Fermions at fillings 2/7, 3/7 and 2/3 of the lowest Landau level, with V₁ = 1 and V₇ = 0.3

Spin-polarized fermions on the infinite plane are confined to the lowest Landau level, with ν particles per flux quantum. A pair with relative angular momentum m costs Vₘ, with V₁ = 1 and V₇ = 0.3, and all others zero. We bound e, the least energy per particle, in this projected model.

Bounds are rounded outwards: lower ones down, and upper ones (the trial states' energies) up. Gaps and percentages come from the printed numbers.

The guiding centres Rⱼ have a structure factor s = ⟨|Σⱼ exp(ik·Rⱼ)|²⟩/N ≥ 0, averaged over angles and without the mean density's peak. Write x = k² and [f] = ∫s f exp(−x/2) dx. A particle has on average aₘ = 2ν − 2(−1)ᵐ + [Lₘ] ≥ 0 partners of relative angular momentum m, with Laguerre's Lₘ(x). The statistics make aₘ = 0 for even m. Pairs of holes can't be negative in number either, so aₘ ≥ 8 − 4/ν for odd m. With U = L₁ + 0.3L₇ = 13/10 − (31/10)x + (63/20)x² − (7/4)x³ + (7/16)x⁴ − (21/400)x⁵ + (7/2400)x⁶ − (1/16800)x⁷, e = ½ΣVₘaₘ = 1.3ν + 1.3 + [U]/2. Since s ≥ 0, any W ≤ U has [W] ≤ [U]. A certificate is a W whose moment the constraints bound from below. Interval arithmetic proves each inequality for all x > 0.

Those are the pair constraints. For three-fermion operators O, ⟨O†O + OO†⟩ ≥ 0 gives matrix conditions on the same unknowns. T2 is for a pair with odd m and a hole with angular momentum j about it, up to some m + j. Its diagonal is aₘ/4 + [ψ] ≥ 1, where ψ = 2(i!/(i + l)!) xˡ Lᵢ⁽ˡ⁾(x)² exp(−x/2), i = min(m, j) and l = |m − j|. T1 is for three particles, up to some total angular momentum, and starts with 3a₁ + a₃ ≥ 16 − 16/(3ν).

ν = 2/7. No short certificate was found that gains much.

ν = 3/7. No short certificate was found that gains much.

ν = 2/3. Take W = U.

So [W] = −26/15 + (a₁ − 2) + 0.3(a₇ − 2), and e ≥ 13/6 − 13/15 = 1.3.

Upper bounds come from Hartree–Fock states. Uniform occupation gives 2νΣVₘ, and each density wave adds its direct energy less its exchange. Laughlin's 1/p state has aₘ = 0 for m < p, so its energy is at most the largest that the constraints then allow. Six crystals that converged poorly, and one with nearly the same aₘ as another, are left out.

State | ν = 2/7 | ν = 3/7 | ν = 2/3
uniform occupation | 0.743 | 1.115 | 1.734
stripes | 0.293 (period 3.6) | 0.653 (period 3.5) | 1.500 (period 3.5)
triangular Wigner crystal | 0.328 | 0.561 | 1.485 (of holes)
triangular crystal of 2-particle bubbles | 0.682 | 0.936 | –
Laughlin fluid | 0.783 (1/3 with quasiholes) | – | –
domains of Laughlin's 1/3 and 2/3 | – | 1.154 | 1.670

Optimized lower bounds follow, first from the pair constraints up to a given m, and last with one group of them left out.

Constraints | ν = 2/7 | ν = 3/7 | ν = 2/3 | Time
m ≤ 7 | 0 | 0 | 1.300 | 0.02 s
m ≤ 11 | 0 | 0 | 1.300 | 0.03 s
m ≤ 15 | 0 | 0 | 1.300 | 0.04 s
m ≤ 19 | 0 | 0 | 1.300 | 0.05 s
pairs and T1 to 15 | 0 | 0.012 | 1.300 | 0.2 s
pairs and T2 to 4 | 0 | 0 | 1.300 | 0.07 s
pairs and T2 to 10 | 0 | 0.147 | 1.300 | 0.4 s
pairs and T1 to 15 and T2 to 16 | 0 | 0.199 | 1.300 | 2.2 s
m ≤ 19 without aₘ ≥ 0 | −1.051 | −0.321 | 1.299 | –
m ≤ 19 without hole pairs | – | – | 0.896 | –

With gaps relative to the best trial energy:
At ν = 2/7, 0 ≤ e ≤ 0.293 (100%); these constraints give only the trivial lower bound.
At ν = 3/7, 0.199 ≤ e ≤ 0.561 (65%); T1 and T2 close 35% of the gap that pairs leave.
At ν = 2/3, 1.300 ≤ e ≤ 1.485 (12%); T1 and T2 add nothing visible to the pair constraints.

The first amplitudes at the relaxations' optima are uncertified. They're left out for ν = 2/7 and ν = 3/7.

m | 1 | 3 | 5 | 7
ν = 2/3: aₘ with pair constraints | 2.00 | 3.28 | 2.76 | 2.00
in the best trial state | 2.14 | 2.70 | 3.04 | 2.75